Moment hierarchy for the transverse-field Ising ferromagnet on a bond-depleted triangular lattice, J = (−1, −1), h = 2

Spins 1/2 with Pauli matrices X, Y, Z sit on an infinite triangular lattice with 1/4 of its bonds removed. Its 2D cell has four sites (A, B1 to B3), and B1(0,−1) is B1 shifted by (0,−1) cells. Each cell's nine bonds form two symmetry classes:
class 1, J₁ = −1: B1–B2, B1–B3, B2–B3 (making triangles)
class 2, J₂ = −1: A–B1, A–B1(0,−1), A–B2, A–B2(−1,0), A–B3(−1,0), A–B3(0,−1) (making a connected net)
H = Σ J ZᵢZⱼ − h Σ Xᵢ counts each bond once, with h = 2. Bound the ground-state energy per site, e.

Bounds and proved ranges are rounded outwards (lower ends down, upper ends up). Gaps and percentages come from the printed numbers.

Let z₁, z₂ be the means of ⟨ZZ⟩ over each class and x(A), x(B) those of ⟨X⟩ over each letter's sites. Then e = −0.75 z₁ − 1.5 z₂ − 0.5 x(A) − 1.5 x(B). Squares give a first bound. Products are symmetrized, so that anticommuting strings cancel, and a string outside H is bounded by ±1.
Call A site 0 and B1, B2, B1(0,−1), B2(−1,0), B3(−1,0), B3(0,−1) sites 1 to 6, with T₁ = Z₀Z₁+Z₀Z₂+Z₀Z₃+Z₀Z₄+Z₀Z₅+Z₀Z₆ and T₂ = X₀. For V = −1.62 + 0.22 T₁ + T₂,
  0 ≤ V² = 2.6244 − 0.7128 T₁ − 3.24 T₂ + 0.0484 T₁² + 0.44 T₁T₂ + T₂².
On average T₁ = 6z₂, T₂ = x(A), T₁² ≤ 30 + 6z₁, T₁T₂ = 0 and T₂² = 1, so 0.2904 z₁ − 4.2768 z₂ − 3.24 x(A) ≥ −5.0764.
Call B1 site 0 and B2, B3, A, A(0,1) sites 1 to 4, with T₁ = Z₀Z₁+Z₀Z₂, T₂ = Z₀Z₃+Z₀Z₄ and T₃ = X₀. For V = −1.58 + 0.29 T₁ + 0.35 T₂ + T₃,
  0 ≤ V² = 2.4964 − 0.9164 T₁ − 1.106 T₂ − 3.16 T₃ + 0.0841 T₁² + 0.203 T₁T₂ + 0.58 T₁T₃ + 0.1225 T₂² + 0.7 T₂T₃ + T₃².
On average T₁ = 2z₁, T₂ = 2z₂, T₃ = x(B), T₁² = 2 + 2z₁, T₁T₂ ≤ 2 + 2z₂, T₁T₃ = 0, T₂² ≤ 4, T₂T₃ = 0 and T₃² = 1, so −1.6646 z₁ − 1.806 z₂ − 3.16 x(B) ≥ −4.5606.
Multiplying by 0.1503 and 0.4747 and adding gives e ≥ −2.9279 + R, with the remainder R = −0.00347 z₁ + 0.00012 z₂ − 0.01303 x(A) + 0.00006 x(B) (rounded away from zero). Since z₁ ≤ 1, z₂ ≥ −1, x(A) ≤ 1 and x(B) ≥ −1, R ≥ −0.01668. So e ≥ −2.9446.

Any state bounds e from above. These repeat a unit along the given cell vectors, perhaps with commuting or disjoint gates on top, so that interval arithmetic can evaluate them on the infinite lattice.
optimized unit | repeated by | e ≤
four unentangled spins | (1,0) (0,1) | −2.7049
four spins with 9 commuting gates exp(−iθSᶻSᶻ), one a bond, in local axes | (1,0) (0,1) | −2.7113
one 16-site cluster | (2,0) (0,2) | −2.7106
one 12-site cluster joined by three 4-site gates | (1,1) (1,−2) | −2.7119

The matrix ⟨P†Q⟩ over any list of operators is positive semidefinite in every state. A ground state averaged over symmetries keeps its energy, so entries can be equated under translations and 6 point operations, and many vanish or coincide by spin symmetries and time reversal. Optimizing over the remaining entries, or moments, is a semidefinite program, whose dual certificate is verified in interval arithmetic. Lists are centred on A and B1, with 1 included, and reach is the sum of an operator's sites' distances from the centre, in bonds. For example, with A, B1, B2, B1(0,−1) as sites 0 to 3, the matrix's real part includes
P \ Q | Z₀ | Z₁ | Z₂ | Z₃ | iY₀
Z₀ | 1 | z₂ | z₂ | z₂ | x(A)
Z₁ | z₂ | 1 | z₁ | ⟨Z₁Z₃⟩ | 0
Z₂ | z₂ | z₁ | 1 | ⟨Z₂Z₃⟩ | 0
Z₃ | z₂ | ⟨Z₁Z₃⟩ | ⟨Z₂Z₃⟩ | 1 | 0
iY₀ | x(A) | 0 | 0 | 0 | 1

rung | operators added (how many at each centre) | moments | e ≥ | relative gap to −2.7119 | uncertified z₁, z₂, x(A), x(B) | seconds
1 | X, Y, Z to reach 1 (21+15); H's own bond strings to reach 1 (6+4) | 33 | −2.7905 | 2.9% | 0.74, 0.78, 0.46, 0.55 | <0.1
2 | X, Y, Z to reach 2 (48+42); H's own bond strings to reach 2 (9+7) | 111 | −2.7526 | 1.5% | 0.76, 0.79, 0.43, 0.52 | <0.1
3 | other Pauli strings on bonds to reach 2 (72+56) | 384 | −2.7228 | 0.40% | 0.75, 0.79, 0.40, 0.51 | 0.1
4 | products of spins two steps apart to reach 2 (189+108) | 1320 | −2.7171 | 0.19% | 0.76, 0.80, 0.39, 0.51 | 1
5 | X, Y, Z to reach 3 (111+87); H's own bond strings to reach 4 (27+21); three-spin products to reach 2 (405+162) | 4484 | −2.7141 | 0.081% | 0.76, 0.80, 0.38, 0.50 | 33
Three-spin products live on connected triples.

Starting from rung 4's −2.7171, each group of operators is either dropped or extended by one shell, and the extensions' gains were used to choose rung 5:
operators | e ≥ if dropped | next reach (how many) | moments | e ≥ if extended
X, Y, Z | −2.7181 | 3 (111+87) | 2070 | −2.7160
H's own bond strings | −2.7175 | 3 (21+17) | 1505 | −2.7164
other Pauli strings on bonds | −2.7205 | 3 (168+136) | 2582 | −2.7152
products of spins two steps apart | −2.7228 | 3 (243+198) | 2465 | −2.7158
three-spin products | absent | 2 (405+162) | 1521 | −2.7152
Dropping products of spins two steps apart costs most, 0.0057 or 110% of that rung's gap.

Rung 5 raises the −2.9446 worked out above to −2.7141, with a separate certificate that isn't printed. So −2.7141 ≤ e ≤ −2.7119, which is 0.0070 to 0.0092 below the unentangled state's −2.7049. Quantum Monte Carlo on 896 sites at temperature 1/10 gives an uncertified −2.7124 ± 0.0004. Minimizing and maximizing a mean under rung 4 and e ≤ −2.7119 bounds it too.
symmetry-averaged mean | rung 5, uncertified | best trial state | proved range
z₁ | 0.757 | 0.760 | 0.699 to 0.806
z₂ | 0.802 | 0.806 | 0.749 to 0.842
x(A) | 0.378 | 0.372 | not run
x(B) | 0.502 | 0.498 | 0.449 to 0.562
ZZ on A–B3 (2 steps) | 0.797 | not run | 0.738 to 0.840
ZZ on A–A(1,0) (2 steps) | 0.854 | not run | 0.773 to 0.907
ZZ on A–B1(1,−1) (3 steps) | 0.797 | not run | 0.730 to 0.842
ZZ on A–B1(1,0) (3 steps) | 0.796 | not run | not run
ZZ on A–A(1,1) (4 steps) | 0.856 | not run | not run

At other values of h, rung 4 and a state with commuting gates, its repeating unit and angles chosen afresh for each row, give these bounds, beside the rung's uncertified means:
h | e ≥ | e ≤ | relative gap | z₁ | z₂ | x(A) | x(B) | ZZ on A–B3
0.5 | −2.2787 | −2.2786 | 0.0044% | 0.98 | 0.99 | 0.08 | 0.13 | 0.99
1 | −2.3651 | −2.3647 | 0.017% | 0.94 | 0.95 | 0.17 | 0.25 | 0.95
1.5 | −2.5105 | −2.5087 | 0.072% | 0.86 | 0.89 | 0.27 | 0.38 | 0.89
2.5 | −2.9883 | −2.9738 | 0.49% | 0.62 | 0.67 | 0.53 | 0.64 | 0.65
3 | −3.3279 | −3.2988 | 0.88% | 0.46 | 0.49 | 0.69 | 0.77 | 0.45
4 | −4.1843 | −4.1599 | 0.59% | 0.22 | 0.21 | 0.91 | 0.93 | 0.13